The equation of state of the Hubbard model on the edge-centred cubic lattice

Spin-½ electrons move on an infinite three-dimensional lattice with sites A, B, C and D in each cell. Each cell's bonds, with the far end's cell offset in brackets, are A–B, A–C, A–D, B–A(1,0,0), C–A(0,1,0), D–A(0,0,1). Coordination numbers are 6 for A, and 2 for B, C and D.

  H = −Σ_bonds t T_ij + Σ_sites U d_i,

with T_ij = Σ_σ (c†_iσ c_jσ + h.c.), n_i = n_i↑ + n_i↓ and d_i = n_i↑ n_i↓. Here t = 1 and U = 6. Let e(n) be the ground-state energy per site at n electrons per site. What do bounds on it prove about the chemical potential, the charge gap at n = 3/4 and phase separation?

Bounds are rounded outwards (lower ones down, upper ones up), and the lines' intercepts down. Percentages come from the printed numbers.

Lower bounds come from Anderson's argument. In a symmetry-averaged state equivalent terms have equal means, so one cell of H − μ Σ n_i has the same mean as any cluster operator h with the same total coefficient for each type of term. That mean is at least the lowest level of h over all particle numbers. The equivalent sites are B ~ C ~ D. The coefficients are optimized on the sites A000 B000 C000 D000, and then on A011 B011 C101 D110 A111 B111 C111 D111, there with T_ij and S_i·S_j allowed on further pairs (S_i the spin at i), in 10 s a point. Sites are named by position, so B100 is site B of cell (1,0,0). Upper bounds are from mean-field states or rods in matrix-product states of bond dimension up to 64. The gap between the two is given relative to the energy that the upper bound gains over uncorrelated sites, filled at random so as to minimize just the on-site terms.

At n = 3/4, with sites numbered from 1 as listed, the coefficients on four sites, at μ = 0.56, round to
  h = −6(T_12 + T_13 + T_14)/3 + 6 d_1 + 18(d_2 + d_3 + d_4)/3 − 0.56 n_1 − 1.68(n_2 + n_3 + n_4)/3.
With 0, 1, 2, … electrons the lowest levels are about 0.00, −4.02, −6.729, −6.727, −6.12, −1.85, 3.03, 10.62, 19.52. The proved minimum gives e ≥ [−6.7291 + 0.56 × 3]/4 ≥ −1.263. A separate certificate, not shown, has less rounded coefficients, and its own minimum over all particle numbers gives −1.262.

The table's other lower bounds, including all those on 8 sites, come from separate certificates that are not shown. Unless stated otherwise, what follows uses the better lower bound in each row. Each certificate holds at every density, as a line of slope μ below e(n).
n | lower bound, 4 sites | lower bound, 8 sites | upper bound | uncorrelated sites | gap | the better bound's line
1/4 | −0.867 | −0.793 | −0.611 | 0 | 30% | −0.141 − 2.61n
1/2 | −1.403 | −0.954 | −0.757 | 0 | 26% | −1.047 + 0.186n
3/4 | −1.262 | −0.883 | −0.701 | 0 | 26% | −1.152 + 0.358n
1 | −0.970 | −0.571 | −0.459 | 0 | 24% | −3.57 + 2.999n
5/4 | 0.238 | 0.617 | 0.798 | 1.500 | 26% | −6.437 + 5.643n
Exactly, e(0) = 0 and e(2) = 6.

Since e is convex, its slopes on either side of n lie between those of any chords to a lower and a higher density. The best chords give:
  n = 1/4: μ ≥ (−0.793 − 0)/0.25 ≥ −3.18 and μ ≤ (−0.757 + 0.793)/0.25 ≤ 0.15
  n = 1/2: μ ≥ (−0.954 + 0.611)/0.25 ≥ −1.38 and μ ≤ (−0.459 + 0.954)/0.5 ≤ 0.99
  n = 3/4: μ ≥ (−0.883 + 0.757)/0.25 ≥ −0.51 and μ ≤ (−0.459 + 0.883)/0.25 ≤ 1.70
  n = 1: μ ≥ (−0.571 + 0.701)/0.25 ≥ 0.52 and μ ≤ (0.798 + 0.571)/0.25 ≤ 5.48
  n = 5/4: μ ≥ (0.617 + 0.459)/0.25 ≥ 4.30 and μ ≤ (6 − 0.617)/0.75 ≤ 7.18
The charge gap at n = 3/4, the jump of the slope, is at most 1.70 + 0.51 = 2.21. Chords cannot show that it is positive.

If two densities coexist, e is linear between them. That rules out these pairs, and any that enclose them:
  0 and 1/2: mixed with weights 1/2 and 1/2, they have energy at least −0.477, but e(1/4) ≤ −0.611;
  1/4 and 1: mixed with weights 1/3 and 2/3, they have energy at least −0.645, but e(3/4) ≤ −0.701;
  3/4 and 5/4: mixed with weights 1/2 and 1/2, they have energy at least −0.133, but e(1) ≤ −0.459;
  1 and 2: mixed with weights 3/4 and 1/4, they have energy at least 1.071, but e(5/4) ≤ 0.798.

At a given μ the density minimizes e − μn. A line a + sn and a trial value Φ of e − μn then require a + (s − μ)n ≤ Φ.
  At μ = −1 the state with n = 1/4 reaches −0.361, so n ≥ (−0.361 + 0.141)/(−2.61 + 1) ≥ 0.13 and n ≤ (−0.361 + 1.047)/(0.186 + 1) ≤ 0.58.
  At μ = 0.5 the state with n = 3/4 reaches −1.076, so n ≥ (−1.076 + 0.141)/(−2.61 − 0.5) ≥ 0.30 and n ≤ (−1.076 + 3.570)/(2.999 − 0.5) ≤ 1.00.
  At μ = 2.5 the state with n = 1 reaches −2.959, so n ≥ (−2.959 + 1.152)/(0.358 − 2.5) ≥ 0.84 and n ≤ (−2.959 + 6.437)/(5.643 − 2.5) ≤ 1.11.
  At μ = 4 the state with n = 1 reaches −4.459, so n ≥ (−4.459 + 1.152)/(0.358 − 4) ≥ 0.90 and n ≤ (−4.459 + 6.437)/(5.643 − 4) ≤ 1.21.